Raising a lower bound a few Pauli strings at a time: 8 electrons in 7 orbitals of morpholine with its C5–H13 and C5–H14 bonds stretched to 1.25 Å

Morpholine (C₄H₉NO, SMILES C1COCCN1, with its heavy atoms numbered from the left), with its C5–H13 and C5–H14 bonds stretched from 1.09 to 1.25 Å. Bond lengths in Å: C5–N 1.45. We keep 8 electrons in 7 atom-centred combinations of RHF/6-31G orbitals, and freeze the other 40. They are 1 = sp(C5→N), 2 = sp(N→C5), 3 = sp(N), 4 = sp(C5→H14), 5 = s(H14), 6 = sp(C5→H13), 7 = s(H13).

We keep only the states in which each of the orbital pairs (1, 2), (4, 5) and (6, 7) holds one up and one down electron. Orbital 3 stays full. Each electron is then a qubit, which is 0 in the first orbital of its pair and 1 in the second. Qubits 1, 2 and 3 are the pairs' up electrons, and 4, 5 and 6 their down electrons. Leaving out states can only raise the energy, so a lower bound for these qubits is not one for the whole active space. In Pauli strings, with rounded coefficients in millihartree and without its constant or any very small terms, H is defined as the average of this sum and its image under the exchange of qubits 1 ↔ 4, 2 ↔ 5 and 3 ↔ 6:
−964 X1 + 170 Z1 − 684 X2 − 24 Z2 − 680 X3 − 27 Z3 − 10 Z1X2 + 54 Z1Z2 − 10 Z1X3 + 54 Z1Z3 + 14 X1X4 + 12 X1Z4 + 171 Z1Z4 − 3 X1Z5 − 15 Z1X5 + 83 Z1Z5 − 3 X1Z6 − 15 Z1X6 + 83 Z1Z6 + 3 X2X3 − 13 X2Z3 − 12 Z2X3 + 60 Z2Z3 + 12 X2X5 − 19 X2Z5 + 161 Z2Z5 + 3 X2X6 − 17 X2Z6 − 16 Z2X6 + 89 Z2Z6 + 12 X3X6 − 19 X3Z6 + 161 Z3Z6

E₀ is the lowest eigenvalue of this H. Its energy is linear in the moments, the expectation values of Pauli strings. As H is real, we can take the state to be real, so that strings with an odd number of Y's have moment zero. We also average the state over the exchange, so that a string and its image have the same moment. Minimizing ⟨H⟩ over all values of the moments that meet a chosen set of necessary conditions is a semidefinite program, and gives a lower bound (the moment or sum-of-squares hierarchy, or bootstrap).

The conditions that we impose are:
- Box bounds: every moment is within ±1.
- The square O†O has ⟨O†O⟩ ≥ 0 for every real combination O of the operators in a chosen basis, so that their moment matrix ⟨A†B⟩ is positive semidefinite. The basis can hold 1 and any string on one or two qubits, times i if it has an odd number of Y's. Products follow from X² = Y² = Z² = 1, XY = iZ, YZ = iX and ZX = iY. A moment enters the program when it first appears in H or in a condition, so a larger basis can bring new unknowns. So we test a candidate on the known part of its matrix, leaving out the operators whose products with it are new moments.

This H is small enough to diagonalize, so we do that first. To make a trial state, we take the main kets of the exact lowest state, and optimize and round their amplitudes. This trial state, which we don't normalize, gives an upper bound. Its kets give the qubits in order, with Z = 1 on 0 and Z = −1 on 1.
ψ = 50|111000⟩ + 50|000111⟩ + 46|011100⟩ + 46|111100⟩ + 46|100011⟩ + 46|100111⟩ + 45|101010⟩ + 45|001110⟩ + 45|110001⟩ + 45|010101⟩ + 43|101110⟩ + 43|110101⟩ + 42|110000⟩ + 42|110100⟩ + 42|000110⟩ + 42|100110⟩ + 41|101000⟩ + 41|101100⟩ + 41|000101⟩ + 41|100101⟩ + 40|010100⟩ + 40|001100⟩ + 40|100010⟩ + 40|100001⟩ + 36|100100⟩ + 35|011000⟩ + 35|000011⟩ + 34|111010⟩ + 34|111001⟩ + 34|010111⟩ + 34|001111⟩ + 33|100000⟩ + 33|000100⟩ + 33|001010⟩ + 33|011110⟩ + 33|010001⟩ + 33|110011⟩ + 32|110010⟩ + 32|010110⟩ + 32|101001⟩ + 32|001101⟩ + 32|011101⟩ + 32|101011⟩ + 30|110110⟩ + 30|111110⟩ + 30|101101⟩ + 30|110111⟩ + 29|111101⟩ + 29|101111⟩ + 28|010000⟩ + 28|001000⟩ + 28|000010⟩ + 28|000001⟩ + 26|011010⟩ + 26|011001⟩ + 26|010011⟩ + 26|001011⟩ + 24|010010⟩ + 23|001001⟩ + 21|000000⟩ + 21|111011⟩ + 21|011111⟩ + 18|011011⟩ + 18|111111⟩
Its energy is U ≈ −2356.488. By the gap we mean U minus the lower bound, and by a gain or loss a rise or fall of the lower bound. We also use E₀ to judge our progress and decide when to stop.

We start with these operators in the basis:
Basis: 1
The bound is then −3673.

At each step we look for single operators or small groups that would rule out the current minimizer, and shortlist them, mainly by cheap estimates that use ψ. We try each candidate by solving again, and keep the one that raises the bound most per operator. Those that we show or work through are picked afterwards: the winner, and a sample that favours large gains and violations. Choices are made before rounding, and ties or very near ties are broken arbitrarily. Gains, losses and computed bounds follow from the rounded gaps, so a very small gain or loss shows as zero. Moments, matrix entries, weights and other diagnostics are each rounded from unrounded values, so they can disagree in the last digits, or show as zero when small. Numbers are computed in floating point unless they are called proved. Proved bounds are rounded outwards, and the windows between them come from the printed numbers. By the minimizer we mean the optimal moments, taken near their analytic centre if they aren't unique.

In tables, O combines the new operators, and perhaps some already in the basis, so that its square has a negative average at the minimizer.

Steps 1 to 9, showing only what we keep:
step | gap | add | O | ⟨O†O⟩ | in ψ | gain
1 | 1317 | X1, iY1Z4 | X1 − 0.7 iY1Z4 − 0.7 | −0.82 | 0.40 | 156
2 | 1161 | iY1 | iY1 − 0.8 X1 + 0.8 iY1Z4 | −1.1 | 1.7 | 160
3 | 1001 | iY1X2, iY1Z5, iY1Z6 | X1 + iY1X2 − iY1Z5 − iY1Z6 | −8.0 | 3.7 | 338
4 | 663 | iY1Z3 | iY1X2 − iY1Z3 − iY1Z6 | −2.9 | 2.2 | 130
5 | 533 | Y1Y3 | iY1Z3 + 0.7 Y1Y3 + 0.7 iY1Z6 | −0.81 | 0.32 | 138
6 | 395 | iY1Z2 | iY1Z2 + iY1Z5 − 0.9 iY1 | −1.9 | 2.1 | 79
7 | 316 | Y1Y2 | iY1Z2 + 0.7 Y1Y2 + 0.7 iY1Z5 | −0.81 | 0.32 | 137
8 | 178.5 | iY1X6 | iY1 − iY1X2 − iY1X6 | −2.9 | 1.0 | 75.1
9 | 103.4 | X1X4 | X1 − X1X4 − 1 | −2.9 | 1.1 | 36.1

The dual solution is a certificate: it writes ⟨H⟩ as the bound plus nonnegative terms, such as weighted squares. A term's slack is its value in ψ, so the slacks add up to the gap and show where the bound, or ψ, falls short. In a tight certificate, an operator's square can therefore have a large weight only if the operator nearly annihilates ψ. A certificate's split into squares isn't unique, so squares that we quote in different places can come from different splits.

Step 10. The gap is 67.3. We try 29 candidates, and show 8.
Terms with most slack, taking at most one from each block: 12(1 + ⟨X2X5⟩) has 24; 12(1 + ⟨X3X6⟩) has 24; 3.0(1 + ⟨X2X3⟩) has 6.
(a) The minimizer has ⟨X3X6⟩ = −1 (0.99 in ψ; coefficient 12 in ⟨H⟩, counting every term with this moment) and ⟨X3⟩ = 0.97. For O = iY1 − iY1X3 − iY1X6,
⟨O†O⟩ = 3 − 4⟨X3⟩ + 2⟨X3X6⟩ = 3.00 − 3.88 − 2.00 = −2.88, against 1.1 in ψ.
Adding iY1X3 would bring in the new moment ⟨Z1X3X4⟩, and constrain ⟨X3X6⟩ and ⟨X2X3⟩, whose box-bound terms have slack 24 + 6 = 30. It gains 30.5.
(b) The minimizer has ⟨X2X3⟩ = −1 (0.94 in ψ; coefficient 3 in ⟨H⟩) and ⟨X2⟩ = 0.97. For O = iY1 − iY1X5 − iY1X6,
⟨O†O⟩ = 3 − 2⟨X2⟩ − 2⟨X3⟩ + 2⟨X2X3⟩ = 3.00 − 1.94 − 1.94 − 2.00 = −2.88, against 1.0 in ψ.
Adding iY1X5 would bring in the new moment ⟨X1X2Z4⟩, and constrain ⟨X2X5⟩ and ⟨X2X3⟩, whose box-bound terms have slack 24 + 6 = 30. It gains 31.4.
Gains from other candidates: X2 and X5 → 22.3; Z5 → 2.7; iY1X4 → 7.5; X1Z6 → 2.3; Z1X6 → 1.3; Z4X5 → 1.9.
We keep iY1X5. To see why iY1X5 and iY1 go together, note that iY1X5|000101⟩ = iY1|000111⟩. These kets have amplitudes 41 and 50 in ψ, so they cancel in iY1X5 − 0.82 iY1. Its square averages to 0.084 in ψ, against 1.0 for iY1X5 alone. The new certificate has iY1X5 in the square of iY1 + 0.48 iY1Z3 − 0.47 iY1X2 − 0.46 iY1X5 + …, with weight 28, and its cross terms with iY1X5 supply all of the coefficient 12 of ⟨X2X5⟩ in ⟨H⟩.

Step 11. The gap is 35.9. We try 29 candidates, and show 10.
(a) The minimizer has ⟨Z1X2X4⟩ = −0.30 (−0.13 in ψ; coefficient 0 in ⟨H⟩), ⟨X1Z4⟩ = −0.31 (−0.14 in ψ; coefficient 12 in ⟨H⟩), ⟨X1⟩ = 0.975 and ⟨Z1⟩ = −0.13. For O = X1 − X1X4 + 0.3 Z4X5 + 0.2 iY1,
⟨O†O⟩ = 2.13 − 2⟨X1⟩ + 0.6⟨Z1X2X4⟩ − 0.4⟨Z1⟩ + 0.4⟨X1Z4⟩ = 2.130 − 1.950 − 0.180 + 0.052 − 0.124 = −0.072, against 0.090 in ψ.
Adding Z4X5 would bring in the new moments ⟨Z1Y2Y4⟩, ⟨Y1Y2Z4X5⟩ and ⟨Z1X2Y4Y6⟩. It gains 2.0.
(b) The minimizer has ⟨X3X6⟩ = −1 (0.99 in ψ; coefficient 12 in ⟨H⟩) and ⟨X3⟩ = 0.96. For O = iY1 − iY1X3 − iY1X6,
⟨O†O⟩ = 3 − 4⟨X3⟩ + 2⟨X3X6⟩ = 3.00 − 3.84 − 2.00 = −2.84, against 1.1 in ψ.
Adding iY1X3 would bring in the new moment ⟨Z1X3X4⟩, and constrain ⟨X3X6⟩, whose box-bound term has slack 23.8. It gains 24.7.
Gains from other candidates: Z5 → 2.7; X1Z2 → 2.4; X1X3 and X1X6 → 22.8; Z1X4 → 2.0; iZ1Y5 → 2.6; Z1Z5 → 2.6; Z1X6 → 1.4; X2Z4 → 2.0.
We keep iY1X3. Note that iY1X3|110000⟩ = iY1|111000⟩. These kets have amplitudes 42 and 50 in ψ, so they cancel in iY1X3 − 0.84 iY1. Its square averages to 0.080 in ψ, against 1.0 for iY1X3 alone. The new certificate has iY1X3 in the square of iY1Z3 + 0.98 Y1Y3 + 0.54 iY1 − 0.32 iY1X3 − 0.26 iY1X6 + …, with weight 72, and its cross terms with iY1X3 supply all of the coefficient 12 of ⟨X3X6⟩ in ⟨H⟩.

Step 12. The gap is 11.16. We try 30 candidates, and show 8.
(a) The minimizer has ⟨X1Z5⟩ = 1 (0.07 in ψ; coefficient −3 in ⟨H⟩), ⟨X1Z6⟩ = 1 (0.08 in ψ; coefficient −3 in ⟨H⟩), ⟨X1⟩ = 0.97, ⟨Z2⟩ = 0.08, ⟨Z3⟩ = 0.08 and ⟨Z2Z3⟩ = 0.00. For O = iY1X4 − 0.6 iY1Z2 − 0.6 iY1Z3 − 0.5 iY1,
⟨O†O⟩ = 1.97 − 1.2⟨X1Z5⟩ − 1.2⟨X1Z6⟩ − ⟨X1⟩ + 0.72⟨Z2Z3⟩ + 0.6⟨Z2⟩ + 0.6⟨Z3⟩ = 1.97 (diagonal) − 3.27 (cross terms) = −1.30, against 0.91 in ψ.
Adding iY1X4 would bring in 6 new moments, and constrain ⟨X1Z5⟩ and ⟨X1Z6⟩, whose box-bound terms have slack 2.8 + 2.8 = 5.6. It gains 7.64.
(b) For O = Z1 − 0.7 iY1Z5 − 0.7 iY1Z6,
⟨O†O⟩ = 1.98 − 1.4⟨X1Z5⟩ − 1.4⟨X1Z6⟩ + 0.98⟨Z2Z3⟩ = 1.98 − 1.40 − 1.40 + 0.00 = −0.82, against 1.8 in ψ.
Adding Z1 would bring in 6 new moments, and constrain ⟨X1Z5⟩ and ⟨X1Z6⟩, whose box-bound terms have slack 2.8 + 2.8 = 5.6. It gains 7.28.
Gains from other candidates: iY4 → 1.98; Z6 and X1Z6 → 2.75; X1Z5 → 2.27; Y1Y6 and Z1X6 → 4.86; X3Z4 → 2.03; Z4X5 → 1.94.
We keep iY1X4.

If a square averages to −v at the minimizer, forcing it up to zero should raise the bound by about kv²/2, where k is its stiffness. A new operator often gains more than that, since it allows other squares too. One extra solve gives the stiffness of every square: 1/k = gᵀ(∇²Φ)⁻¹g, where g is the gradient of that average with respect to the independent moments, and Φ = −μ Σ log det is the interior-point solver's barrier, summed over the blocks and scalar inequalities, at the central path's point with μ = gap/200. These estimates can be a poor guide, so we leave them out at steps where box bounds account for much of the gap, and out of a step's table, or its set of worked examples, if that has an estimate far above the gap.

Step 13. The gap is 3.52. We try 29 candidates, and show 9.
Terms with most slack: the square of iY1 − 0.31 X1 − 0.25 iY1X5 + 0.3 + … with weight 49 has 1.3.
The off-diagonal moments that lower the minimizer's energy most, relative to ψ, are ⟨X3X6⟩ = 0.86 (0.99 in ψ; coefficient 12 in ⟨H⟩), ⟨X2X5⟩ = 0.87 (0.99 in ψ; coefficient 12 in ⟨H⟩) and ⟨X2X3⟩ = 0.87 (0.94 in ψ; coefficient 3 in ⟨H⟩).
add | lowest eigenvector of the enlarged matrix | eigenvalue −v | eigenvector's square in ψ | k | kv²/2 | gain
Z1 | 0.6 Z1 + 0.4 iY1Z3 + 0.4 iY1Z2 + 0.3 Y1Y3 + … | −0.057 | 0.0092 | 37 | 0.06 | 0.36
Z1X2 | 0.5 Z1X2 + 0.4 Y1Y2 + 0.4 iY1Z2 − 0.4 iY1X2 + … | −0.021 | 0.013 | 17 | <0.01 | 0.01
iZ1Y3 | 0.6 iY1X3 − 0.5 iZ1Y3 − 0.4 iY1X5 − 0.3 Y1Y3 + … | −0.032 | 0.047 | 8.1 | <0.01 | 0.02
X1Z4 | 0.6 X1 − 0.5 iY1 + 0.4 iY1X4 + 0.1 X1Z4 + … | −0.0091 | 0.0013 | 6800 | 0.28 | 0.36
Y1Y4 | 0.5 Y1Y4 + 0.4 iY1Z4 − 0.4 X1X4 + 0.4 iY1X4 + … | −0.0041 | 0.023 | 710 | 0.01 | 0.40
iZ1Y4 | 0.5 X1X4 − 0.5 iY1X4 + 0.3 iZ1Y4 − 0.5 + … | −0.0062 | 0.027 | 340 | 0.01 | 0.04
Z1Z4 | 0.5 Z1Z4 − 0.4 iY1Z4 + 0.4 iY1Z2 + 0.4 iY1Z3 + … | −0.067 | 0.0071 | 100 | 0.22 | 0.15
Y1Y6 | 0.5 iY1Z6 + 0.5 Y1Y6 − 0.4 X1X4 + 0.4 iY1X4 + … | −0.061 | 0.023 | 29 | 0.05 | 0.05
Z3Z4 | 0.8 X1 − 0.5 X1X4 + 0.1 Z3Z4 − 0.2 + … | −0.011 | 0.020 | 240 | 0.01 | 0.02
We keep Y1Y4. Note that Y1Y4|111100⟩ = −iY1Z4|111000⟩. These kets have amplitudes 46 and 50 in ψ, so they cancel in Y1Y4 + 0.92 iY1Z4. Its square averages to 0.050 in ψ, against 1.0 for Y1Y4 alone. The new certificate has Y1Y4 in the square of iY1Z4 + Y1Y4 − 0.1 X1 + 0.09 iY1X4 + …, with weight 429, and its cross terms with Y1Y4 supply −857 of the coefficient −964 of ⟨X1⟩ in ⟨H⟩.

Step 14. The gap is 3.12. We try 31 candidates, and show 7.
Gains from some candidates: Z1 → 0.07; Z2, Z5 and iX3Y5 → 0.02; iY4 → 0.07; Z1Z4 → 0.09; Y1Y5 → 0.00; X3X4, X3X6 and X4X6 → 0.36; X3Z4 → 0.00.
A larger group can help where its members can't. So when progress is slow, we may also add many of a block's operators at once, and repeatedly drop those that the certificate needs least. Of the groups along the way that are small enough for one step (never over 14) and keep over 15% of the gain that the pruning starts with, we take the one that gains most per operator. Blocks that lack fewer than four operators are left out. A dash means that the operators added gain too little to be worth pruning, or that pruning left no such group. The pruning starts from only 40 of the missing operators.
missing operators | gain from all | group left by pruning | its gain | per operator
137 | 2.96 | X2, X5, Z5, iZ1Y2, iX1Y5, Y1Y5 | 0.16 | 0.027
We keep X3X4, X3X6 and X4X6.

Step 15. The gap is 2.761. We try 29 candidates, and show 12.
The minimizer has ⟨X3X6⟩ = 0.900 (0.99 in ψ; coefficient 12 in ⟨H⟩), ⟨X1X3X6⟩ = 0.879 (0.96 in ψ; coefficient 0 in ⟨H⟩), ⟨X3⟩ = 0.9653, ⟨X1X3⟩ = 0.924 and ⟨X1X6⟩ = 0.929. For O = X3 − 0.8 X3X6 + 0.54 X4X6 − 0.8,
⟨O†O⟩ = 2.5716 − 3.2⟨X3⟩ + 1.08⟨X1X3X6⟩ − 0.864⟨X1X6⟩ + 1.28⟨X3X6⟩ − 0.864⟨X1X3⟩ = 2.5716 − 3.0890 + 0.9493 − 0.8027 + 1.1520 − 0.7983 = −0.0171, against 0.14 in ψ.
Adding X3 would bring in the new moment ⟨Y1Y2X3⟩, and give the enlarged matrix the lowest eigenvalue −0.020, whose eigenvector's square has stiffness 490, which suggests a gain of 0.10. It gains 0.330.
Gains from other candidates: X4 → 0.285; iY4 → 0.171; X6 → 0.322; iZ1Y3 and Z1Z3 → 0.221; iZ1Y4 → 0.127; Y1Y6 → 0.012; Z1X6 → 0.210; iZ1Y6 → 0.003; Z1Z6 → 0.002; Y3Y6 and iZ3Y6 → 0.222; Z4X6 → 0.073.
We keep X3. Note that X3|110000⟩ = |111000⟩. These kets have amplitudes 42 and 50 in ψ, so they cancel in X3 − 0.84. Its square averages to 0.080 in ψ, against 1.0 for X3 alone. The new certificate has X3 in the square of iY1Z4 + 0.81 Y1Y4 − 0.39 X3 + 0.87 + …, with weight 25.

Step 16. The gap is 2.431. We try 29 candidates, and show 11.
Terms with most slack: the square of iY1 − 0.5 iY1X5 − 0.46 X1 + 0.58 + … with weight 27 has 1.3.
The minimizer has ⟨X3X6⟩ = 0.929 (0.99 in ψ; coefficient 12 in ⟨H⟩), ⟨X3⟩ = 0.966 and ⟨Z3Z6⟩ = −0.226. For O = X3 − 0.5 X3X6 − 0.2 iY3Z6 − 0.5,
⟨O†O⟩ = 1.54 − 2⟨X3⟩ + 0.4⟨Z3Z6⟩ + 0.5⟨X3X6⟩ = 1.5400 − 1.9320 − 0.0904 + 0.4645 = −0.0179, against 0.011 in ψ.
Adding iY3Z6 would bring in 9 new moments, and give eigenvalue −0.014 and stiffness 5500, so we expect 0.54. It gains 0.406.
Gains from other candidates: X2 and X2X3 → 0.025; Z3, X6 and Z3X6 → 0.086; iY4 → 0.082; X6, iY6 and iZ3Y6 → 0.516; Z1X2 → 0.001; iX1Y4 → 0.082; iZ1Y4 → 0.101; X3Z4 → 0.042; iY4X6 → 0.042; Z4X6 → 0.026.
We keep iY3Z6. The new certificate has iY3Z6 in the square of X3 − 0.49 X3X6 − 0.22 iY3Z6 − 0.5 + …, with weight 24.

Step 17. The gap is 2.025. We try 29 candidates, and show 6.
The minimizer has ⟨X1Y3Y6⟩ = 0.06 (0.22 in ψ; coefficient 0 in ⟨H⟩), ⟨X3⟩ = 0.97, ⟨X1X6⟩ = 0.95 and ⟨Z3Z6⟩ = −0.22. For O = iY1Z3 + 0.9 Y1Y3 + 0.9 iY1Z6 − 0.8 iZ1Y6,
⟨O†O⟩ = 3.26 − 1.8⟨X3⟩ + 1.8⟨Z3Z6⟩ + 1.44⟨X1Y3Y6⟩ − 1.44⟨X1X6⟩ = 3.260 − 1.746 − 0.396 + 0.086 − 1.368 = −0.164, against 0.086 in ψ.
Adding iZ1Y6 would bring in the new moments ⟨X1Y2Y6⟩ and ⟨Z1X3Z6⟩, and give eigenvalue −0.060 and stiffness 95, so we expect 0.17. It gains 0.178.
Gains from other candidates: Z6 → 0.114; iX3Y6 → 0.118; Y3Y6 → 0.141; Z3X6 → 0.078; iZ3Y6 → 0.099.
We keep iZ1Y6.

Step 18. The gap is 1.847. We try 29 candidates, and show 9.
add | eigenvector | −v | in ψ | k | kv²/2 | gain
iY3 | 0.7 X1X4 − 0.4 X3X4 − 0.3 X3 − 0.09 iY3 + … | −0.0049 | 0.0061 | 1000 | 0.012 | 0.019
X4 | 0.6 X4 − 0.4 X1X4 + 0.4 X1 + 0.3 X3X6 + … | −0.0077 | 0.0042 | 2300 | 0.068 | 0.116
Z4 | 0.6 X1 + 0.5 iY1X4 − 0.3 X3X4 + 0.2 Z4 + … | −0.0091 | 0.015 | 1000 | 0.041 | 0.097
Z6, X4Z6 | 0.4 Y1Y3 − 0.4 iY1X6 + 0.4 iY1Z3 + 0.4 X4Z6 + … | −0.015 | 0.0059 | 120 | 0.014 | 0.044
iX1Y4 | 0.6 X1X4 − 0.5 X1 − 0.4 iY1X4 − 0.2 iX1Y4 + … | −0.0088 | 0.0074 | 1400 | 0.054 | 0.097
Y1Y6 | 0.6 Y1Y6 + 0.5 iY1Z6 + 0.4 X1X4 − 0.3 X1 + … | −0.020 | 0.0039 | 50 | 0.010 | 0.040
Z1Z6 | 0.6 Z1Z6 − 0.4 iZ1Y6 + 0.3 iY1Z3 − 0.3 X4X6 + … | −0.024 | 0.0062 | 37 | 0.011 | 0.015
iY3X4 | 0.6 X1X4 − 0.4 X3X4 − 0.4 X3 − 0.08 iY3X4 + … | −0.0042 | 0.0056 | 1500 | 0.013 | 0.012
Z4X6 | 0.6 X1X4 − 0.5 X1 − 0.4 iY1X4 − 0.1 Z4X6 + … | −0.0062 | 0.0091 | 1200 | 0.023 | 0.050
We keep X4.

Steps 19 and 20, showing only what we keep:
step | gap | add | O | ⟨O†O⟩ | in ψ | gain
19 | 1.731 | Z1Z4 | Y1Y4 + Z1Z4 − 0.8 Y1Y2 − 0.7 iY1Z2 + 0.2 iY1X2 | −0.066 | 0.046 | 0.030
20 | 1.701 | X2, X2X5, iY2Z5 | X2 − 0.5 X2X5 − 0.2 iY2Z5 − 0.5 | −0.050 | 0.010 | 1.061

At step 19 we also tried adding many operators at once and pruning them, but got no better small group. With 27 operators added, the bound is −2357.128 and the gap is 0.640. We stop here to keep the program small.

Putting every allowed operator into the basis would leave a gap of 0.159.

The sum-of-squares certificate for the conditions that we chose, rounded to rational numbers and verified in exact arithmetic, proves E₀ ≥ −2357.128. These are some of its main squares:
weight | operator | slack
355 | iY1Z4 + 0.94 Y1Y4 − 0.4 X1 + 0.38 + … | 0.06
328 | iY1Z3 + 0.98 Y1Y3 + 0.24 iY1Z6 − 0.11 iY1X3 + … | 0.15
319 | iY1Z2 + 0.98 Y1Y2 + 0.23 iY1Z5 − 0.09 iY1X2 + … | 0.13
57 | X1 − 0.48 X4 + 0.43 X1X4 − 0.97 + … | 0.02
25 | X2 − 0.47 X2X5 − 0.22 iY2Z5 − 0.54 + … | 0.22
4.9 | X3 − 0.74 X3X6 + 0.66 X4X6 − 0.54 + … | 0.03
Note that iY1Z4|111100⟩ = −Y1Y4|111000⟩. These kets have amplitudes 46 and 50 in ψ, so they cancel in iY1Z4 + 0.92 Y1Y4. Its square averages to 0.050 in ψ, against 1.0 for iY1Z4 alone.

With the trial state, we have proved −2357.128 ≤ E₀ ≤ −2356.487, a window of 0.641. Our earlier diagonalization gave E₀ ≈ −2356.647, so the lower bound is off by 0.481 and the upper by 0.160.